Weighted Anderson clusters for the spin-(1, ½) Heisenberg dimerized J₁–J₂ chain

Each cell n ∈ ℤ has spins aₙ and bₙ of lengths 1 and ½ (ħ = 1), and

H = Σₙ [aₙ·bₙ + 0.5 bₙ·aₙ₊₁ + 1.5 (aₙ·aₙ₊₁ + bₙ·bₙ₊₁)].

Bound the ground-state energy per cell, e, by sharing each coupling among its copies in a finite cluster, equally and then optimally.

Gaps come from the printed, rounded bounds.

If the translates of K add up to H, then e is at least K's lowest level. All bounds are verified and rounded outwards. On the consecutive sites a₁, b₁, a₂, b₂ (written a₁…b₂), equal shares give

K = (1/2) (a₁·b₁ + a₂·b₂ + b₁·a₂) + (3/2) (a₁·a₂ + b₁·b₂).

For total spin 0, with a₁ + b₁ of length ½ or 3/2, the matrix is [[−71/24, −5√2/6], [−5√2/6, −73/24]]. The sectors of K begin at −(24 + √89)/8 ≈ −4.1792 for total spin 0 (2 multiplets), −2.841 for 1 (4), −0.790 for 2 (3) and 2.625 for 3 (1). So e ≥ −4.180.

On a₁…a₃, equal shares give

K = (1/2) (a₁·b₁ + a₂·b₂) + (1/4) (b₁·a₂ + b₂·a₃) + (3/4) (a₁·a₂ + a₂·a₃) + (3/2) b₁·b₂.

The sectors of K begin at −2.845 for total spin 0 (4 multiplets), −3.470 for 1 (9), −2.050 for 2 (8), −0.025 for 3 (4) and 2.625 for 4 (1). So e ≥ −3.470.

The lowest multiplet has ⟨a₁·b₁⟩ = −0.34 and ⟨a₂·b₂⟩ = −0.26; ⟨b₁·a₂⟩ = 0.22 and ⟨b₂·a₃⟩ = 0.16; ⟨a₁·a₂⟩ = −1.476 and ⟨a₂·a₃⟩ = −1.480. To first order, moving part of a positive coupling to a copy with a higher mean raises the level. Optimizing and rounding gives

K = 0.25 a₁·b₁ + 0.75 a₂·b₂ + 0.75 b₁·a₂ − 0.25 b₂·a₃ + 0.75 a₁·a₂ + 0.75 a₂·a₃ + 1.5 b₁·b₂.

The sectors of K begin at −2.647 for total spin 0, −3.4362 for 1, −2.625 for 2, −0.375 for 3 and 2.625 for 4. The lowest is a root of 32λ³ + 228λ² + 513λ + 369. So e ≥ −3.437. This cluster's −3.436 in the table below uses the shares before rounding.

Matrix-product states of bond dimension χ give e ≤ −2.660 (χ = 2), −2.880 (χ = 4), −2.923 (χ = 8), −2.948 (χ = 16), −2.952 (χ = 32) and −2.953 (χ = 48). For 9 of the 15 clusters tried, picked by their results, the table has the lower bound with equal shares, that level's total spin, and the bound with optimized shares. A gap is the distance to −2.953 as a fraction of |e| ≈ 2.953.

cluster | spins | states | equal shares | total spin | gap | optimized | gap | time
a₁…b₂ | 4 | 36 | −4.180 | 0 | 42% | −4.180 | 42% | 0.01 s
a₁…a₃ | 5 | 108 | −3.470 | 1 | 18% | −3.436 | 16% | 0.02 s
b₁…a₄ | 6 | 216 | −3.178 | 3/2 | 7.6% | −3.155 | 6.8% | 0.07 s
a₁…a₄ | 7 | 648 | −3.250 | ½ | 10% | −3.134 | 6.1% | 0.1 s
a₁…b₄ | 8 | 1296 | −3.280 | 0 | 11% | −3.128 | 5.9% | 0.4 s
b₁…b₅ | 9 | 2592 | −3.216 | ½ | 8.9% | −3.090 | 4.6% | 0.5 s
a₁…a₅ | 9 | 3888 | −3.146 | 1 | 6.5% | −3.049 | 3.3% | 0.8 s
b₁…a₆ | 10 | 7776 | −3.090 | 3/2 | 4.6% | −3.030 | 2.6% | 2 s
b₁…b₆ | 11 | 15552 | −3.118 | 1 | 5.6% | −3.028 | 2.5% | 5 s

So −3.028 ≤ e ≤ −2.953. The lower bound comes from the row b₁…b₆, whose shares are listed below. The cluster b₁…b₅, which cuts a₁·b₁, a₁·a₂, b₀·b₁ on the left and b₅·a₆, a₅·a₆, b₅·b₆ on the right, leaves an optimized gap of 0.137, which is 1.4 times the 0.096 of a₁…a₅, which cuts b₀·a₁, a₀·a₁, b₀·b₁ on the left and a₅·b₅, a₅·a₆, b₄·b₅ on the right. On b₁…b₅ optimizing gains 0.126. With the rest kept equal, reweighting aₙ·bₙ alone recovers 23% of the unrounded gain; bₙ·aₙ₊₁ alone, 17%; aₙ·aₙ₊₁ and bₙ·bₙ₊₁ alone, 38% (separate gains need not add up).

On b₁…b₆, the rounded shares below, listed from left to right, prove e ≥ −3.028. At the optimum, some state of the lowest level gives all copies of a term one mean. The means are uncertified.

term | copies' means at equal shares | new shares | common mean at the optimum | trial state
aₙ·bₙ | −0.41, −0.45, −0.51, −0.47, −0.71 | 0.07, 0.31, 0.37, 0.24, 0.01 | −0.524 | −0.530
bₙ·aₙ₊₁ | 0.30, 0.25, 0.36, 0.33, 0.42 | 0.07, −0.04, 0.17, 0.13, 0.17 | 0.362 | 0.364
aₙ·aₙ₊₁ | −1.56, −1.29, −1.30, −1.54 | 0.23, 0.51, 0.51, 0.25 | −1.378 | −1.338
bₙ·bₙ₊₁ | −0.56, −0.33, −0.43, −0.38, −0.45 | 0.19, 0.38, 0.51, 0.34, 0.08 | −0.412 | −0.399

Periodic rings have the uncertified energies per cell −3.1279 for 4 cells (below [−3.028, −2.953]), −2.7176 for 5 (above) and −3.0160 for 6 (inside).

With coupling J on aₙ·aₙ₊₁ and bₙ·bₙ₊₁, the cluster a₁…a₃ has these rounded best shares. The upper bounds use χ ≤ 16.

J | equal-share bound | shares of aₙ·bₙ | bₙ·aₙ₊₁ | aₙ·aₙ₊₁ | e ≥ | e ≤
0.375 | −1.283 | 0.2, 0.8 | 0.35, 0.15 | 0.2, 0.175 | −1.278 | −1.231
0.75 | −1.903 | 0.2, 0.8 | 0.68, −0.18 | 0.42, 0.33 | −1.853 | −1.715
2.25 | −5.122 | 0.25, 0.75 | 0.75, −0.25 | 1.125, 1.125 | −5.101 | −4.271
3 | −6.794 | 0.25, 0.75 | 0.75, −0.25 | 1.5, 1.5 | −6.779 | −5.620